Ground-state bootstrap of a soft mode with three components

On the whole of ℝ³, with ħ = 1, H = ½(p_x² + p_y² + p_z²) + V and
  V = −0.5(x² + y² + z²) + 0.25(x² + y² + z²)² + 2(x²y² + x²z² + y²z²) + 2(xy + yz + xz).
Bound the ground energy E₀ on both sides.

Bounds, including derived ones, are rounded outwards (lower ones down, upper ones up). Widths, growth factors and percentages come from the printed numbers, and keep two significant digits.

Expanded, V = 0.25x⁴ + 2.5x²y² + 2.5x²z² + 0.25y⁴ + 2.5y²z² + 0.25z⁴ − 0.5x² + 2xy + 2xz − 0.5y² + 2yz − 0.5z². The ground state is invariant under (x, y, z) → (−x, −y, −z), (y, z) → (z, y) and (x, y) → (y, x). The partial derivatives of V are
  V_x = x³ + 5xy² + 5xz² − x + 2y + 2z
  V_y = 5x²y + y³ + 5yz² + 2x − y + 2z
  V_z = 5x²z + 5y²z + z³ + 2x + 2y − z
Stationarity, ⟨[H, O]⟩ = 0, gives
  O = xp_x: ⟨p_x²⟩ = ⟨x⁴⟩ + 5⟨x²y²⟩ + 5⟨x²z²⟩ − ⟨x²⟩ + 2⟨xy⟩ + 2⟨xz⟩
So E₀ = ⟨ε⟩, with ε = 0.75x⁴ + 7.5x²y² + 7.5x²z² + 0.75y⁴ + 7.5y²z² + 0.75z⁴ − x² + 4xy + 4xz − y² + 4yz − z².

Every state has ⟨O†O⟩ ≥ 0, and the ground state also has ⟨O†[H, O]⟩ ≥ 0, as O cannot lower its energy. For O = ∂_x + W, with a polynomial W, these are ⟨P⟩ ≥ 0 and ⟨N⟩ ≥ 0, where
  P = xV_x + W² − W_x, N = ½V_xx − 2WV_x + 0.5|∇W|², and likewise in the other variables.

From below:
  O = ∂_x + 0.9x + 0.3y + 0.3z: P₁ = x⁴ + 5x²y² + 5x²z² − 0.19x² + 2.54xy + 2.54xz + 0.09y² + 0.18yz + 0.09z² − 0.9
  O = ∂_y + 0.3x + 0.9y + 0.3z: P₂ = 5x²y² + y⁴ + 5y²z² + 0.09x² + 2.54xy + 0.18xz − 0.19y² + 2.54yz + 0.09z² − 0.9
  O = ∂_z + 0.3x + 0.3y + 0.9z: P₃ = 5x²z² + 5y²z² + z⁴ + 0.09x² + 0.18xy + 2.54xz + 0.09y² + 2.54yz − 0.19z² − 0.9
  ε − 0.5P₁ − 0.5P₂ − 0.5P₃ = 0.25x⁴ + 2.5x²y² + 2.5x²z² + 0.25y⁴ + 2.5y²z² + 0.25z⁴ − 0.995x² + 1.37xy + 1.37xz − 0.995y² + 1.37yz − 0.995z² + 1.35
This equals −0.1 + vᵀGv, where the positive pivots of G's Gaussian elimination show that it is a sum of squares:
  v = (z², yz, y², xz, xy, x², 1), G = [0.25, 0, 0.196, 0, −0.299, 0.196, −0.4975; 0, 2.108, 0, 0.299, 0.299, −0.299, 0.685; 0.196, 0, 0.25, −0.299, 0, 0.196, −0.4975; 0, 0.299, −0.299, 2.108, 0.299, 0, 0.685; −0.299, 0.299, 0, 0.299, 2.108, 0, 0.685; 0.196, −0.299, 0.196, 0, 0, 0.25, −0.4975; −0.4975, 0.685, −0.4975, 0.685, 0.685, −0.4975, 1.45], pivots ≈ 0.25, 2.1, 0.096, 1.1, 0.29, 0.0068, 0.053
Hence E₀ ≥ −0.1.

From above:
  O = ∂_x + 3.4x + 0.2y + 0.2z: N₄ = −6.8x⁴ − 0.4x³y − 0.4x³z − 34x²y² − 34x²z² − 2xy³ − 2xy²z − 2xyz² − 2xz³ + 8.3x² − 13.2xy − 13.2xz + 1.7y² − 1.6yz + 1.7z² + 5.32
  O = ∂_y + 0.2x + 3.4y + 0.2z: N₅ = −2x³y − 34x²y² − 2x²yz − 0.4xy³ − 2xyz² − 6.8y⁴ − 0.4y³z − 34y²z² − 2yz³ + 1.7x² − 13.2xy − 1.6xz + 8.3y² − 13.2yz + 1.7z² + 5.32
  O = ∂_z + 0.2x + 0.2y + 3.4z: N₆ = −2x³z − 2x²yz − 34x²z² − 2xy²z − 0.4xz³ − 2y³z − 34y²z² − 0.4yz³ − 6.8z⁴ + 1.7x² − 1.6xy − 13.2xz + 1.7y² − 13.2yz + 8.3z² + 5.32
  −ε − 0.13N₄ − 0.13N₅ − 0.13N₆ = 0.134x⁴ + 0.312x³y + 0.312x³z + 1.34x²y² + 0.52x²yz + 1.34x²z² + 0.312xy³ + 0.52xy²z + 0.52xyz² + 0.312xz³ + 0.134y⁴ + 0.312y³z + 1.34y²z² + 0.312yz³ + 0.134z⁴ − 0.521x² − 0.36xy − 0.36xz − 0.521y² − 0.36yz − 0.521z² − 2.0748
This equals −2.66 + vᵀGv:
  v = (z², yz, y², xz, xy, x², 1), G = [0.134, 0.156, 0.128, 0.156, 0.094, 0.128, −0.2605; 0.156, 1.084, 0.156, 0.166, 0.166, 0.094, −0.18; 0.128, 0.156, 0.134, 0.094, 0.156, 0.128, −0.2605; 0.156, 0.166, 0.094, 1.084, 0.166, 0.156, −0.18; 0.094, 0.166, 0.156, 0.166, 1.084, 0.156, −0.18; 0.128, 0.094, 0.128, 0.156, 0.156, 0.134, −0.2605; −0.2605, −0.18, −0.2605, −0.18, −0.18, −0.2605, 0.5852], pivots ≈ 0.13, 0.90, 0.012, 0.64, 0.44, 0.0027, 0.038
Hence E₀ ≤ 2.66.

Give weight 1 to x, y and z and weight 2 to each momentum. Both conditions, for all O up to a total weight, and stationarity, for products of two such O, form a semidefinite program in the moments. Its least and greatest ⟨H⟩ bound E₀, and its duals are checked exactly. The width between the bounds is relative to the zero-point energy, E₀ − min V ≈ 2.28.

constraints | free moments | lower | upper | width | seconds
⟨V⟩ with position moments only | 6 | −0.9009 | none | — | 0.03
weight 2, without ⟨O†[H, O]⟩ ≥ 0 | 6 | −0.04 | none | — | 0.04
weight 2 (13 operators) | 6 | −0.04 | 2.53 | 1.1 | 0.06
weight 3 (32 operators) | 15 | 1.343 | 1.70 | 0.16 | 0.1
weight 4 (71 operators) | 29 | 1.37394 | 1.395 | 0.0092 | 0.6
weight 5 (140 operators) | 54 | 1.3745146 | 1.37466 | 6.4×10⁻⁵ | 3
weight 6 (259 operators) | 92 | 1.37452025 | 1.3745217 | 6.4×10⁻⁷ | 25

Trial states give E₀ ≤ 1.673 (Hartree product) and E₀ ≤ 1.37452038 (24 oscillator states a variable). The bootstrap's upper bound passes the first at weight 4.

With constraints left out at weight 5, each bound's distance from the opposite end of the best interval, [1.37452025, 1.37452038], grows by the factor in brackets:

restriction | lower | upper
momenta appear in no product | 1.333 (×7200) | 2.00 (×4500)
no product of two momenta | 1.37406 (×80) | 1.3820 (×54)
no O above weight 2 mixes variables | 0.47 (×1.6×10⁵) | 2.44 (×7600)
no O above weight 2 mixes three variables | 1.374485 (×6.1) | 1.3764 (×13)
⟨O†O⟩ only without momenta | 1.3710 (×610) | 1.391 (×120)

The same constraints bound other means. The further columns are uncertified.

mean of | certified at weight 5 | a loose optimum at weight 2, without ⟨O†[H, O]⟩ ≥ 0 | Hartree product state
x² | [0.36451, 0.36456] | 0.68 | 0.30
xy | [−0.07699, −0.07696] | −0.17 | 0 within 10⁻⁴
x⁴ | [0.38063, 0.38072] | 1.29 | 0.25
p_x² | [0.83502, 0.83512] | 0.45 | 0.84

The covariance of x and y is in [−0.07699, −0.07696], so they are anticorrelated. The variance of x is at least 0.364, so the dipole sum rule makes its polarizability at least 4 × 0.364² ≥ 0.529. A Gaussian with variances 0.3, 0.3 and 0.3 gives E₀ ≤ 1.678, above the best upper bound by 13% of the zero-point energy.